A correlation in the Ising model with couplings of both signs in a field on the bilayer square lattice with two types of bond

The infinite bilayer square lattice has sites A and B in each cell (x,y). With a bare letter meaning cell 0, the bonds of type 1 are the translates of A–A(1,0), A–A(0,1) and A–B; those of type 2 are the translates of B–B(1,0) and B–B(0,1). Each site has a spin + or −, and δᵢⱼ is 1 for equal spins and 0 otherwise, while uᵢ is 1 for + and 0 for −. The Boltzmann weight has a factor (2/3)^δᵢⱼ for each bond of type 1, (3/2)^δᵢⱼ for each bond of type 2 and 2^uᵢ for each site. Up to a shift of the energy's zero, that is H = −ΣJσᵢσⱼ − hΣσᵢ with βJ₁ = −0.203, βJ₂ = 0.203 and βh = 0.347. Bound ⟨δᵢⱼ⟩ on sites A and A(1,0), averaged over the lattice's symmetries, in any periodic Gibbs state.

Bounds are rounded outwards (lower ones down, upper ones up), and the gaps between them come from the printed numbers.

Averaging over lattice symmetries keeps a state Gibbs. In a Gibbs state any finite set of free sites has Boltzmann probabilities given its boundary (the Dobrushin–Lanford–Ruelle equations), but the boundary's distribution is unknown. So any quantity's average lies between its least and greatest conditional mean, and terms that average to zero by symmetry may be added to it first. The tables give these conditional means, with one boundary state for each distinct row of means, and in each ⟨X⟩ is the wanted average.

Let site 0 = A be free, with the boundary 1 = A(1,0), 2 = A(−1,0), 3 = A(0,1), 4 = A(0,−1), 5 = B. Take X = (δ₀₁ + δ₀₂ + δ₀₃ + δ₀₄)/4, Y = u₀ and V = (u₁ + u₂ + u₃ + u₄)/4. By symmetry ⟨Y⟩ = ⟨V⟩.
boundary | odds +:− | X | Y | V | X + (1/12)(Y − V) | X + (1/11)(Y − V)
+++++ | 64:243 | 64/307 | 64/307 | 1 | 0.143 | 0.137
++++− | 16:27 | 16/43 | 16/43 | 1 | 0.320 | 0.315
+++−+ | 16:27 | 75/172 | 16/43 | 3/4 | 0.405 | 0.402
+++−− | 4:3 | 15/28 | 4/7 | 3/4 | 0.521 | 0.519
++−−+ | 4:3 | 1/2 | 4/7 | 1/2 | 0.506 | 0.506
++−−− | 3:1 | 1/2 | 3/4 | 1/2 | 0.521 | 23/44
+−−−+ | 3:1 | 3/8 | 3/4 | 1/4 | 0.417 | 0.420
+−−−− | 27:4 | 39/124 | 27/31 | 1/4 | 0.366 | 0.371
−−−−+ | 27:4 | 4/31 | 27/31 | 0 | 0.202 | 0.208
−−−−− | 243:16 | 16/259 | 243/259 | 0 | 145/1036 | 0.147
X + (1/12)(Y − V) is least at −−−−−, so ⟨X⟩ ≥ 145/1036. X + (1/11)(Y − V) is greatest at ++−−−, so ⟨X⟩ ≤ 23/44.

Let sites 0 = A and 1 = B be free, with the boundary 2 = A(1,0), 3 = A(−1,0), 4 = A(0,1), 5 = A(0,−1), 6 = B(1,0), 7 = B(−1,0), 8 = B(0,1), 9 = B(0,−1). Take X = (δ₀₂ + δ₀₃ + δ₀₄ + δ₀₅)/4, Y = u₀ and V = (u₂ + u₃ + u₄ + u₅)/4. By symmetry ⟨Y⟩ = ⟨V⟩.
boundary | odds ++:+−:−+:−− | X | Y | V | X + (1/12)(Y − V) | X + (1/39)(Y − V)
++++++++ | 1728:256:6561:432 | 0.221 | 0.221 | 1 | 0.156 | 0.201
+++++++− | 192:64:729:108 | 0.2342 | 0.2342 | 1 | 0.170 | 0.215
++++++−− | 64:48:243:81 | 28/109 | 28/109 | 1 | 0.195 | 0.238
+++++−−− | 256:432:972:729 | 0.288 | 0.288 | 1 | 0.229 | 0.270
++++−−−− | 1024:3888:3888:6561 | 0.3198 | 0.3198 | 1 | 0.263 | 0.302
+++−++++ | 432:64:729:48 | 0.445 | 0.390 | 3/4 | 0.415 | 0.436
+++−+++− | 48:16:81:12 | 285/628 | 64/157 | 3/4 | 0.425 | 0.445
+++−++−− | 16:12:27:9 | 15/32 | 7/16 | 3/4 | 0.443 | 0.461
+++−+−−− | 64:108:108:81 | 0.488 | 172/361 | 3/4 | 0.465 | 0.481
+++−−−−− | 256:972:432:729 | 0.507 | 0.514 | 3/4 | 0.487 | 0.501
++−−++++ | 324:48:243:16 | 1/2 | 372/631 | 1/2 | 0.507 | 0.502
++−−+++− | 36:12:27:4 | 1/2 | 48/79 | 1/2 | 0.509 | 0.503
++−−++−− | 4:3:3:1 | 1/2 | 7/11 | 1/2 | 0.511 | 0.503
++−−+−−− | 16:27:12:9 | 1/2 | 43/64 | 1/2 | 0.514 | 0.504
++−−−−−− | 64:243:48:81 | 1/2 | 307/436 | 1/2 | 0.517 | 0.50523
+−−−++++ | 729:108:243:16 | 0.368 | 0.764 | 1/4 | 0.411 | 0.381
+−−−+++− | 81:27:27:4 | 201/556 | 108/139 | 1/4 | 0.405 | 0.375
+−−−++−− | 36:27:12:4 | 111/316 | 63/79 | 1/4 | 0.397 | 0.365
+−−−+−−− | 48:81:16:12 | 213/628 | 129/157 | 1/4 | 0.387 | 0.354
+−−−−−−− | 192:729:64:108 | 0.329 | 0.843 | 1/4 | 0.378 | 0.344
−−−−++++ | 6561:972:972:64 | 0.1209 | 0.8791 | 0 | 0.194 | 0.143
−−−−+++− | 729:243:108:16 | 31/274 | 243/274 | 0 | 0.187 | 0.136
−−−−++−− | 324:243:48:16 | 64/631 | 567/631 | 0 | 0.176 | 0.124
−−−−+−−− | 432:729:64:48 | 0.088 | 0.912 | 0 | 0.164 | 0.111
−−−−−−−− | 1728:6561:256:432 | 0.07664 | 0.92336 | 0 | 0.15359 | 0.100
X + (1/12)(Y − V) is least at −−−−−−−−, so ⟨X⟩ ≥ 0.1535. X + (1/39)(Y − V) is greatest at ++−−−−−−, so ⟨X⟩ ≤ 0.5053.

Using every such identity gives a linear program for the boundary states' probabilities. Each row below adds one set of free sites, which replaces any that it contains. Gaps are relative to |⟨δᵢⱼ⟩ − 1/2|, the distance from random states, which is 0.098 at the Monte Carlo estimate ⟨δᵢⱼ⟩ ≈ 0.402.
region added | unknowns | ⟨δᵢⱼ⟩ ≥ | ⟨δᵢⱼ⟩ ≤ | gap | time
each single site | 24 | 0.177 | 0.495 | 324% | 0.01 s
A, A(0,1) | 100 | 0.341 | 0.454 | 115% | 0.02 s
A, B | 143 | 0.343 | 0.451 | 110% | 0.03 s
B, B(0,1) | 231 | 0.343 | 0.450 | 109% | 0.06 s
A, A(1,0), A(0,1) | 687 | 0.369 | 0.427 | 59% | 0.5 s
A, B, A(0,1) | 1,208 | 0.372 | 0.427 | 56% | 3 s
A, B, A(1,0), A(0,1) | 1,144 | 0.372 | 0.427 | 56% | 3 s
A(1,−1), A, A(1,0), B(1,0), A(2,0), A(1,1) | 706 | 0.374 | 0.418 | 45% | 0.9 s

In row 4, the range is [0.240, 0.774] from one region and its own symmetries alone, [0.265, 0.592] with identities between single sites and [0.340, 0.451] with those between pairs. With the weight (2/3)^(δᵢⱼ) changed to w^(δᵢⱼ), row 4 gives [0.035, 0.413] at w = 1/3, [0.162, 0.427] at w = 1/2, [0.447, 0.480] at w = 4/5 and [0.491, 0.503] at w = 7/8.